Two-mode Rabi model: lowest level of a sector

A doublet (σz = ±1, σ₊ = σ₋† = |↑⟩⟨↓|) couples to untruncated oscillators a and b. In units of a's quantum,
H = a†a + b†b + 1.5σz + 0.1(ab + a†b†)(σ₊ + σ₋).
Enclose the lowest energy E among the states that H connects to |0,0,↓⟩ (no quanta in a, none in b).

Bounds and percentage ranges are rounded outwards (lower ends down, upper ends up). Gaps, misses and percentage errors come from the printed numbers.

abσ₊ annihilates |0,0,↓⟩, and a†b†σ₊ and a†b†σ₋ alternately generate |0,0,↓⟩, |1,1,↑⟩, |2,2,↓⟩, |3,3,↑⟩, |4,4,↓⟩, …. In this chain d(n) = ⟨n|H|n⟩ and β(n) = ⟨n−1|H|n⟩², counting sites from 0.
|2j,2j,↓⟩: d(2j) = 2j + 2j − 1.5 = 4j − 1.5, β(2j) = 0.01(2j)².
|2j+1,2j+1,↑⟩: d(2j+1) = (2j+1) + (2j+1) + 1.5 = 4j + 3.5, β(2j+1) = 0.01(2j+1)².
Thus d = −1.5, 3.5, 2.5, 7.5, 6.5, 11.5, 10.5, 15.5, … and β = 0, 0.01, 0.04, 0.09, 0.16, 0.25, 0.36, 0.49, ….

For any weight q > 0, a link can lower the energy by at most qψ(n)² + (β/q)ψ(n−1)², by a completed square. So H ≥ diag R, with R(n) = d(n) − q(n) − β(n+1)/q(n+1) and q(0) = 0. The weights q(2j) = 1.6(2j) and q(2j+1) = 1.6(2j+1) give
R(2j) = 4j − 1.5 − 1.6(2j) − 0.00625(2j+1) = 0.7875j − 1.50625,
R(2j+1) = 4j + 3.5 − 1.6(2j+1) − 0.00625(2j+2) = 0.7875j + 1.8875.
So R = −1.50625, 1.8875, −0.71875, 2.675, 0.06875, … and E ≥ R(0) = −1.50625.

Now keep sites 0 to 3 exact. Beyond site 3, R(n) ≥ R(4) = 0.06875 ≥ x = −1.5022, so there the pivots of H − x, eliminated inwards by p(n) = d(n) − x − β(n+1)/p(n+1), are at least q(n). From q(4) = 6.4, rounding down:
p(3): 9.0022 − 0.16/6.4 → 8.9772
p(2): 4.0022 − 0.09/8.9772 → 3.9921
p(1): 5.0022 − 0.04/3.9921 → 4.9921
p(0): 0.0022 − 0.01/4.9921 → 0.0001
All are positive, so E ≥ −1.5022. The state ψ = (50, −1) has Σψ² = 2501 and Σdψ² = −3750 + 3.5 = −3746.5, and the links subtract 2(50√0.01) ≥ 10, so ⟨H⟩ ≤ (−3746.5 − 10)/2501 ≤ −1.5019.

The coupling lowers the level by S = d(0) − E ≈ 0.00200. Each row is a separate certificate, whose pivots keep more digits than the worked ones.
last site kept | lower (pivots) | upper (chain cut there) | gap/S | time
1 | −1.5020043 | −1.5019992 | 0.0026 | 3 ms
2 | −1.502003221 | −1.502003201 | 1.0e-5 | 3 ms
3 | −1.5020032120 | −1.5020032118 | 1.0e-7 | 3 ms

The bound −1.50625 misses by 212% of S, of which 32% is ⟨R⟩ − R(0) and 68% the dropped squares. Uncertified, ⟨a†a⟩ ≈ 4.03e-4, ⟨b†b⟩ ≈ 4.03e-4 and ⟨σz⟩ ≈ −0.999.

Second-order perturbation theory about site 0 gives −1.5 − 0.01/5 ≈ −1.5020000, which is too high by 0.16% of S. Fourth order adds (0.01/5²)(0.01/5 − 0.04/4) ≈ −0.0000032, and the sum, −1.5020032, is too high by 5.9e-4% to 6.0e-4% of S. Without the odd links (rotating-wave approximation) the lowest level is the unpaired |0,0,↓⟩, at −1.5, which is too high by 100% of S.

With the couplings scaled by λ, new round weights, and the miss and S taken from each row's upper bound:
λ | bound from the least R | E | its miss/S
0.25 | −1.500500 | [−1.500126, −1.500125] | 300%
0.5 | −1.502000 | [−1.500501, −1.500500] | 300%
1.5 | −1.51500 | [−1.50452, −1.50451] | 233%
2 | −1.52500 | [−1.50806, −1.50805] | 211%
3 | −1.5563 | [−1.5183, −1.5182] | 209%